Bounds on ground-state correlations in the t–J–V model on the comb at n = 1/2

Spin-½ electrons move on an infinite one-dimensional lattice with sites A and B in each cell, and the operators c are projected so that no site is doubly occupied. Each cell's bonds, with the far end's cell offset in brackets, are of two types:
  α (backbone): A–A(1)
  β (teeth): A–B
Coordination numbers are 3 for A, and 1 for B.

  H = Σ_bonds [−t T_ij + V n_i n_j + J(S_i·S_j − (1/4) n_i n_j)],

with T_ij = Σ_σ (c†_iσ c_jσ + h.c.), n_i = n_i↑ + n_i↓ and S_i the spin at i. Here t = 1, V = 2 and J = 0.4. There are n = 1/2 electrons per site, or 1 per cell, and e is the ground-state energy per site. What can be proved about ⟨n(A0) n(B0)⟩ and ⟨n(B0)⟩ and about other local means, in any ground state averaged over the translations and point symmetries of H? Sites are named by position, so B1 is site B of cell 1.

Bounds and proved ranges are rounded outwards (lower ends down, upper ends up), and a tiny safety margin can shift even round values. Percentages and ratios come from the printed numbers.

Averaging also over spin rotations changes none of the means bounded here. The state's expectation values (moments) have the given density, and obey four more kinds of constraint. Minimizing and maximizing a mean over all symmetric moments that do so is a semidefinite program, whose dual certifies the range.

Positivity: ⟨O†O⟩ ≥ 0 for every O on one bond, and for all linear combinations of the following. Operators are taken from windows: those of radius 0 to 8, counted in bonds, around the site B0 hold 1, 2, 4, 8, …, 24 and 28 sites. The largest supplies c_i. That of radius 4 supplies S_i; n_i; c†_i c_j; c_i c_j; ñ_i c_j; S_i c_j; S_i S_j. Here a pair i, j is a bond; ñ_i = n_i − 2/3. Adjoints and all spin components are included. These involve 591 moments and give e ≥ −0.46833.

Energy: a ground state lies below every trial state. Uncorrelated sites, filled at random, have energy 0.475. A Fermi sea with one fixed spin direction on each site (a net spin of 0.25 per site) gives e ≤ −0.42724. Matrix-product states of bond dimension 16, 40 and 100 give e ≤ −0.45785, −0.45817 and −0.45820. So the moments' energy is held below −0.45820.

Stationarity: ⟨[H, O]⟩ = 0 for every number-conserving O. A search among O of low degree gave nine independent equations with no new moments, raising the bound to −0.46810. An example follows. We write S_ij = ½ c†_i σ c_j + h.c. (σ being the Pauli matrices).
O = Σ_σ c†_iσ c_jσ − h.c., with i = B0, j = A0, gives after merging equivalent terms
  −2⟨n(A0)⟩ + 2⟨n(B0)⟩ + 2⟨T(B0,A1)⟩ − ⟨n(A0) T(B0,A1)⟩ − 3.8⟨n(A1) T(A0,B0)⟩ + 4⟨S(A0)·S(B0,A1)⟩ − 0.8⟨S(A1)·S(A0,B0)⟩ = 0.
From the best trial state's unrounded means these terms are about −0.67, 1.33, 0.36, −0.03, −0.92, −0.15 and 0.08, which cancel to two decimals.

Stability: the state is a ground state of H − μN for some chemical potential μ, so ⟨O†[H − μN, O]⟩ ≥ 0. This is imposed for linear combinations of one-site operators from the window of radius 4. Since μ is unknown, they have to conserve N. For Hermitian O it is the sum rule ⟨[O, [H, O]]⟩ ≥ 0:
  O = n(A0) gives ⟨T(A0,B0)⟩ + 2⟨T(A0,A1)⟩ ≥ 0;
  O = Sᶻ(A0) gives 0.25⟨T(A0,B0)⟩ − (4/15)⟨S(A0)·S(B0)⟩ + 0.5⟨T(A0,A1)⟩ − (8/15)⟨S(A0)·S(A1)⟩ ≥ 0.

The table has the proved ranges as constraints are added, and then as some are weakened again.
constraints | ⟨n(A0) n(B0)⟩ | ⟨n(B0)⟩ | seconds
single bonds and energy | 0.0000 to 0.3011 | 0.306 to 0.874 | <0.1
positivity and energy | 0.0143 to 0.0664 | 0.595 to 0.721 | 2
+ stationarity | 0.0152 to 0.0644 | 0.627 to 0.686 | 2
+ stability | 0.0152 to 0.0644 | 0.627 to 0.686 | 2
all four, with the mean-field ceiling −0.42724 | 0.0046 to 0.1032 | 0.590 to 0.713 | 2
no energy ceiling | 0.0000 to 0.5001 | 0.142 to 0.862 | 1
no energy ceiling and no stability | 0.0000 to 0.5001 | 0.059 to 0.862 | 1
For ⟨n(A0) n(B0)⟩, stationarity narrows the range by 5.6%. With no ceiling it is 10 times as wide. For ⟨n(B0)⟩, stationarity narrows the range by 53%. With no ceiling it is 12 times as wide, and there stability cuts 10% of the range.

With all constraints, the proved ranges are these, beside uncertified values.
mean | bonds apart | proved range | best trial state | mean field
⟨n(B0)⟩ | 0 | 0.627 to 0.686 | 0.666 | 0.698
⟨n(A0)⟩ | 0 | 0.314 to 0.373 | 0.334 | 0.302
⟨T(A0,B0)⟩ | 1 | 0.735 to 0.881 | 0.837 | 0.849
⟨T(A0,A1)⟩ | 1 | 0.177 to 0.370 | 0.250 | 0.224
⟨T(A0,A2)⟩ | 2 | −0.034 to 0.172 | 0.056 | 0.038
⟨T(A0,B1)⟩ | 2 | 0.116 to 0.288 | 0.179 | 0.096
⟨T(A0,A3)⟩ | 3 | −0.102 to 0.127 | 0.008 | −0.001
⟨S(A0)·S(B0)⟩ | 1 | −0.044 to 0.004 | −0.015 | 0.008
⟨S(A0)·S(A1)⟩ | 1 | −0.060 to 0.009 | −0.026 | 0.020
⟨S(A0)·S(B1)⟩ | 2 | −0.208 to 0.094 | −0.104 | 0.052
⟨S(A0)·S(A2)⟩ | 2 | −0.141 to 0.141 | 0.012 | 0.023
⟨n(A0) n(B0)⟩ | 1 | 0.0152 to 0.0644 | 0.0320 | 0.0306
⟨n(A0) n(A1)⟩ | 1 | 0.038 to 0.087 | 0.066 | 0.079
⟨n(A0) n(A2)⟩ | 2 | 0.082 to 0.190 | 0.119 | 0.091
⟨n(A0) n(B1)⟩ | 2 | 0.220 to 0.305 | 0.253 | 0.209
⟨n(A0) n(B2)⟩ | 3 | 0.166 to 0.261 | 0.215 | 0.211

The sign of the spin correlation is left open for ⟨S(A0)·S(B0)⟩, ⟨S(A0)·S(A1)⟩, ⟨S(A0)·S(B1)⟩ and ⟨S(A0)·S(A2)⟩. The ranges prove, for instance, ⟨n(B0)⟩ > ⟨n(A0)⟩, ⟨T(A0,B0)⟩ > ⟨T(A0,A1)⟩ and ⟨n(A0) n(B1)⟩ > ⟨n(A0) n(A2)⟩. They exclude the mean-field value of ⟨n(B0)⟩, ⟨n(A0)⟩, ⟨T(A0,B1)⟩, ⟨S(A0)·S(B0)⟩, ⟨S(A0)·S(A1)⟩ and ⟨n(A0) n(B1)⟩. The energy itself is known to 1.1% of the 0.93320 gained over the uncorrelated sites: −0.46810 ≤ e ≤ −0.45820.